A donor in a parabolic dot

The confinement has ω_x = 2, ω_y = 2 and ω_z = 0.5. In effective atomic units and without spin, H = ½p² + 2x² + 2y² + 0.125z² − 1/r. Enclose E, the lowest level with L_z = m = 1 and even parity under z → −z, in the 3D continuum.

Bounds, including intermediate ones, are rounded outwards (lower ones down, upper ones up). Gaps and percentages come from the printed numbers.

Expanded, H = H₀ − 1/r with H₀ = ½p² + 2ρ² + 0.125z², where ρ² = x² + y². Its transverse frequency is 2. Its spectrum in the sector starts at E₀ = 2·2 + 0.5·0.5 = 4.25.

Dropping the harmonic terms leaves the Coulomb level n = 2, so E ≥ −1/8. The tangent 2ρ² ≥ 1.9364 − 0.46875/ρ² turns |m| = 1 into 0.25 and n into 1.25, so dropping the well in z, E ≥ 1.6164. Giving 0.11p² to the attraction puts its level n = 2 at −0.125/0.22. Then H₀ − 0.11p² starts at 4.25·√0.78 ≥ 3.7534. Together, E ≥ 3.1852. From above, the trial function r e^(−λr) with nℓ = 2p has ⟨H⟩ = 0.5λ² − 0.5λ + 12.1875/λ², and λ = 2.4 gives E ≤ 3.7959.

To prove E ≥ ε, show that H − ε has no negative eigenvalue. For a share t of the kinetic energy, write H − ε = [t(p² + λ²)/2 − 1/r] + W. The bracket is diagonal in the Sturmians, which are Coulomb functions with the common exponent λ and ⟨1/r⟩ = 1. Its entries are tλn − 1, with n = radial nodes + ℓ + 1, so only the first few are negative. If W ≥ 0, then W ≥ WP(PWP)⁻¹PW for any projector P (Aronszajn), and with P on a few Sturmians that leaves a finite matrix. For one function φ, with w = ⟨s, Wφ⟩ on each Sturmian s, the determinant changes sign, so that one negative eigenvalue is lifted, if ⟨φ, Wφ⟩ + Σw²/(tλn − 1) < 0. Sturmians left out of a table have w = 0.

Take t = 0.186, λ = 2.5 and ε = 3.252. Then H₀ − 0.093p² starts at 4.25·√0.814 ≥ 3.8344. That is at least ε + tλ²/2 = 3.83325, so W ≥ 0. For the single Sturmian φ with nℓ = 2p,
  Wφ = [4.07/r − 6.377 + 2ρ² + 0.125z²]φ.
The table has each operator's element between s and φ at λ = 1. By scaling, w is their sum with the weights −6.377/2.5 = −2.5508, 2/2.5³ = 0.128 and 0.125/2.5³ = 0.008, plus 4.07 for s = φ.
s (nℓ) | overlap | ρ² | z² | w | tλn − 1 | w²/(tλn − 1)
2p | 2 | 12 | 3 | 0.5284 | −0.07 | −3.989
3p | −1 | −18 | −9/2 | 0.2108 | 0.395 | 0.1125
4p | 0 | 18√10/5 | 9√10/10 | 1.480 | 0.86 | 2.547
4f | 0 | −8√15/5 | 8√15/5 | −0.7436 | 0.86 | 0.6430
5p | 0 | −6√5/5 | −3√5/10 | −0.3488 | 1.325 | 0.09182
5f | 0 | 2√30/5 | −2√30/5 | 0.2629 | 1.325 | 0.05216
The last column and ⟨φ, Wφ⟩ = 0.5284 add up to −0.014 < 0. That lifts the bracket's only negative entry, so E ≥ 3.252.

Now P takes all Sturmians with n ≤ N. The upper bound is Rayleigh–Ritz's in the same shells, with its own λ, and both are checked in interval arithmetic.
N | functions | λ | t | lower | upper | gap/binding | seconds, given λ
2 | 1 | 2.7 | 0.169 | 3.258 | 3.80 | 0.57 | 0.02
3 | 2 | 3.5 | 0.1175 | 3.271 | 3.55 | 0.29 | 0.03
4 | 4 | 2.9 | 0.15 | 3.287 | 3.367 | 0.084 | 0.02
6 | 9 | 2.9 | 0.1487 | 3.2950 | 3.3105 | 0.016 | 0.03
8 | 16 | 4 | 0.09338 | 3.29959 | 3.3025 | 0.0031 | 0.03
11 | 30 | 5 | 0.06476 | 3.300538 | 3.300678 | 1.5e-4 | 0.04
15 | 56 | 5 | 0.06476 | 3.30057936 | 3.3005814 | 2.1e-6 | 0.07
21 | 110 | 5 | 0.064 | 3.300579932 | 3.300579974 | 4.4e-8 | 0.05
The binding energy obeys 0.949420026 ≤ E₀ − E ≤ 0.949420068, and relative gaps use its lower end. The earlier lower bounds fall short of the best upper one by 361% (free atom), 177% (tangent), 12% (shared kinetic energy) and 5.1% (one-function projection). For a host like ZnSe (mass 0.16, permittivity 9) the energy unit is 53.8 meV, so this level lies about 51.1 meV below E₀.

Keeping only the lowest angular momenta, at N = 11 and the same λ, with t searched afresh:
max ℓ | its weight in ψ at N = 21 (uncertified) | lower | upper
1 | 0.9215 | 3.280 | 3.46
3 | 0.0711 | 3.2985 | 3.325
5 | 0.0066 | 3.30030 | 3.3044
7 | 6.4e-4 | 3.300521 | 3.30112

The best Ritz function's moments (uncertified), with the first trial's in brackets, are ⟨1/r⟩ ≈ 1.01 (1.20), ⟨ρ²⟩ ≈ 0.915 (1.04) and ⟨z²⟩ ≈ 0.592 (0.260).

Varying a factor on the confining frequencies:
factor | E₀ | binding at least | at most
0.3 | 1.275 | 0.54814 | 0.54816
0.7 | 2.975 | 0.80455 | 0.80464
1 | 4.25 | 0.94942 | 0.94943
1.4 | 5.95 | 1.11174 | 1.11175

The sector's lowest level of H + gρ² is concave in g, and its slope is the mean ⟨ρ²⟩. So the chords between lower bounds at ±g and E ≤ 3.300579974 enclose that mean.
g | lower at g | lower at −g | mean ≥ | ≤
0.6 | 3.815562382 | 2.706296921 | 0.85 | 1.00
0.06 | 3.355083324 | 3.245304634 | 0.908 | 0.922
0.006 | 3.306064455 | 3.295087691 | 0.9140 | 0.9154